Quantum Max Cut on a ring of 5 with a dangling site on each vertex

On 10 qubits, hᵢⱼ = (1 − SWAPᵢⱼ)/2 projects on a singlet. Bound the top eigenvalue λ of Σ hᵢⱼ over the 10 edges 1–2, 1–5, 1–6, 2–3, 2–7, 3–4, 3–8, 4–5, 4–9, 5–10.

Bounds are rounded outwards (lower ones down, upper ones up). Percentages come from the printed bounds, and the share of λ that the matching achieves is rounded down.

Any state's score bounds λ from below. A maximum cut, {1,3,7,9,10} | {2,4,5,6,8}, misses 4–5, and scores 9/2 as a product state. Singlets on the matching 1–6, 2–7, 3–8, 4–9, 5–10 leave 1/4 on the other edges, and score 5 + 5/4 = 6.25.

From above, a star of d edges has Σh ≤ (d+1)/2, so the positive parts of 2⟨h⟩ − 1 form a fractional matching. Its dual, yᵢ + yⱼ ≥ 1 with y = 1 on {1…5} (0 elsewhere), gives λ ≤ (10 + 5)/2 = 7.5.

Squares of Hermitian operators are nonnegative, and expand by h² = h and {hᵢⱼ, hᵢₖ} = (hᵢⱼ + hᵢₖ − hⱼₖ)/2. Images are under the 10 symmetries generated by (2 5)(3 4)(7 10)(8 9) and (1 2 3 4 5)(6 7 8 9 10).
  (9 − 3(h₁,₂ + h₁,₅) − 7h₁,₆)² = 81 − 30(h₁,₂ + h₁,₅) − 56h₁,₆ − 4.5h₂,₅ − 10.5(h₂,₆ + h₅,₆), weight 1, 5 images
  (10 − 3(h₁,₂ + h₁,₅) − 8h₁,₆)² = 100 − 34.5(h₁,₂ + h₁,₅) − 72h₁,₆ − 4.5h₂,₅ − 12(h₂,₆ + h₅,₆), weight 1, 5 images
The weighted sum is ≥ 0, with constant 5×81 + 5×100 = 905. Dropping non-edges, each coefficient of −h should reach 129:
  1–2, 1–5, 2–3, 3–4, 4–5: 2×30 + 2×34.5 = 129
  1–6, 2–7, 3–8, 4–9, 5–10: 56 + 72 = 128, short by 1 each
Since h ≤ 1, λ ≤ (905 + 5)/129 < 7.0543.

Diagonalization certifies 6.78414 ≤ λ ≤ 6.78415. Measured from the lower end, the stars are 11% off and these squares 4.0%. At level k of a hierarchy, a semidefinite program finds the best sum of squares of degree-k polynomials in Paulis or swaps:
  Pauli level 1 (7 moments): λ ≤ 9.2839, 37% off
  swap level 1 (81 moments): λ ≤ 6.8090, 0.37% off
  Pauli level 2 (81 moments): λ ≤ 6.7913, 0.11% off
  swap level 1 plus products of two edges (153 moments): λ ≤ 6.78418, <0.001% off

Uncertified ⟨h⟩ at swap level 1 (in brackets, the top eigenstate), for one edge of each symmetry class: 0.48 (0.46) on 1–2, 0.88 (0.90) on 1–6.

Total spin 5 scores 0. For each lower total spin S, the top eigenvalue, and its bound from swap level 1 with ⟨hS²⟩ = S(S+1)⟨h⟩ imposed:
  S = 4, irrep [9,1], dimension 10 − 1 = 9: x/2 ≈ 2.438, where x⁴ − 9x³ + 24x² − 20x + 5 = 0; bound 2.469
  S = 3, irrep [8,2], dimension 45 − 10 = 35: 4.431; bound 4.646
  S = 2, irrep [7,3], dimension 120 − 45 = 75: 5.523; bound 6.010
  S = 1, irrep [6,4], dimension 210 − 120 = 90: 6.230; bound 6.615
  S = 0, irrep [5,5], dimension 252 − 210 = 42: 6.784; bound 6.809
Only S = 0 has a bound reaching λ.

By the printed squares alone, the matching achieves 6.25/7.0543 ≥ 88.5% of λ.